Thermal correlation of the spin-½ XY ferromagnet on the diamond lattice at T = 8

The infinite diamond lattice has sites A and B in each cell (x,y,z). The bonds are A–B, A–B(−1,0,0), A–B(0,−1,0), A–B(0,0,−1) and their translates, where a bare letter means cell 0. Each site has Pauli matrices X, Y, Z, and H is the sum of −XᵢXⱼ − YᵢYⱼ over bonds. Bound ⟨X₁X₂⟩, where spin 1 is on A and spin 2 is on B, in any equilibrium state at temperature T = 8 that has all of H's symmetries.

Bounds are rounded outwards (lower ones down, upper ones up), unless marked "about". Gaps come from the printed numbers.

In equilibrium no local operator a can lower the free energy, which gives the energy–entropy balance ⟨a†[H,a]⟩/T ≥ ⟨a†a⟩ ln(⟨a†a⟩/⟨aa†⟩). The right side is convex, and so at least its tangent (1 + t)⟨a†a⟩ − c⟨aa†⟩ whenever c ≥ eᵗ.

Number the nearby sites 3 = B(−1,0,0), 4 = B(0,−1,0), 5 = B(0,0,−1), 6 = A(1,0,0), 7 = A(0,1,0), 8 = A(0,0,1). Then [H, X₁] = 2iZ₁Y₂ + 2iZ₁Y₃ + 2iZ₁Y₄ + 2iZ₁Y₅ and [H, Z₁] = 2iY₁X₂ − 2iX₁Y₂ + 2iY₁X₃ − 2iX₁Y₃ + 2iY₁X₄ − 2iX₁Y₄ + 2iY₁X₅ − 2iX₁Y₅, and so on. Symmetry, with complex conjugation, reduces the averages needed below to m₁ = ⟨X₁X₂⟩, m₂ = ⟨Z₁Z₂⟩ and m₃ = ⟨X₂X₃⟩. Each inequality is scaled to whole numbers.

For a lower bound:
a = X₁X₂ + Y₁Y₂ − Z₁Z₂ has ⟨a†a⟩ = 3 + 4m₁ − 2m₂, ⟨aa†⟩ = 3 + 4m₁ − 2m₂ and ⟨a†[H,a]⟩ = 48m₁ + 48m₃, and with t = 0, c = 1 gives m₁ + m₃ ≥ 0.
a = X₂ + X₁ − iY₁Z₂ − iZ₁Y₂ has ⟨a†a⟩ = 4 + 4m₂, ⟨aa†⟩ = 4 + 8m₁ − 4m₂ and ⟨a†[H,a]⟩ = −8 + 48m₁ − 8m₂, and with t = −1/8, c = 23/26 gives −25 + 340m₁ − 209m₂ ≥ 0.
a = Z₂ − iX₁Y₂ + iY₁X₂ − Z₁ has ⟨a†a⟩ = 4 − 8m₁ − 4m₂, ⟨aa†⟩ = 4 + 8m₁ − 4m₂ and ⟨a†[H,a]⟩ = −16 + 80m₁ + 16m₂ − 48m₃, and with t = −1/4, c = 11/14 gives −13 + 156m₁ + 13m₂ − 42m₃ ≥ 0.
Added with weights 577, 1, 14, these make −207 + 3101m₁ − 27m₂ − 11m₃ ≥ 0. As no m exceeds 1 in size, m₁ ≥ 169/3101, about 0.054.

For an upper bound:
a = X₁X₂ + Y₁Y₂ + Z₁Z₂ has ⟨a†a⟩ = 3 − 4m₁ − 2m₂, ⟨aa†⟩ = 3 − 4m₁ − 2m₂ and ⟨a†[H,a]⟩ = 48m₁ − 48m₃, and with t = 0, c = 1 gives m₁ − m₃ ≥ 0.
a = X₂ − X₁ − iY₁Z₂ + iZ₁Y₂ has ⟨a†a⟩ = 4 − 8m₁ − 4m₂, ⟨aa†⟩ = 4 + 4m₂ and ⟨a†[H,a]⟩ = −8 + 64m₁ + 8m₂ − 48m₃, and with t = −1/4, c = 11/14 gives −3 + 49m₁ + 25m₂ − 21m₃ ≥ 0.
a = Z₂ + iX₁Y₂ − iY₁X₂ − Z₁ has ⟨a†a⟩ = 4 + 8m₁ − 4m₂, ⟨aa†⟩ = 4 − 8m₁ − 4m₂ and ⟨a†[H,a]⟩ = 16 + 80m₁ − 16m₂ + 48m₃, and with t = 1, c = 11/4 gives 5 − 28m₁ − 5m₂ + 6m₃ ≥ 0.
Added with weights 9, 1, 5, these make 22 − 82m₁ ≥ 0. So m₁ ≤ 11/41, about 0.268.

Imposing this for every a on k connected sites, at 12 equally spaced t up to ±0.6875, with stationarity and positive density matrices on k + 1 sites, is a semidefinite program. Gaps are relative to a 14-site cluster's uncertified 0.12.
k | shapes of k sites | unknown averages | m₁ ≥ | m₁ ≤ | gap | time
1 | 1 | 2 | −0.001 | 1.000 | 834% | 0.1 s
2 | 1 | 4 | 0.067 | 0.275 | 173% | 0.1 s
3 | 1 | 31 | 0.081 | 0.218 | 114% | 0.7 s
The short upper bound above beats the row k = 2, whose grid lacks its t = −1/4, 0 and 1.

At k = 3, the range is [−0.641, 0.641] without the balance inequalities, [0.081, 0.625] with only the negative t, [0.071, 0.219] with only the positive t, and [0.080, 0.236] with four t up to ±0.5625. Leaving out stationarity changes neither end by as much as 0.001. At other temperatures, with the t spaced to suit, it is [0.028, 0.035] at T = 32, [0.050, 0.080] at T = 16, [0.112, 0.629] at T = 4 and [0.137, 0.640] at T = 2.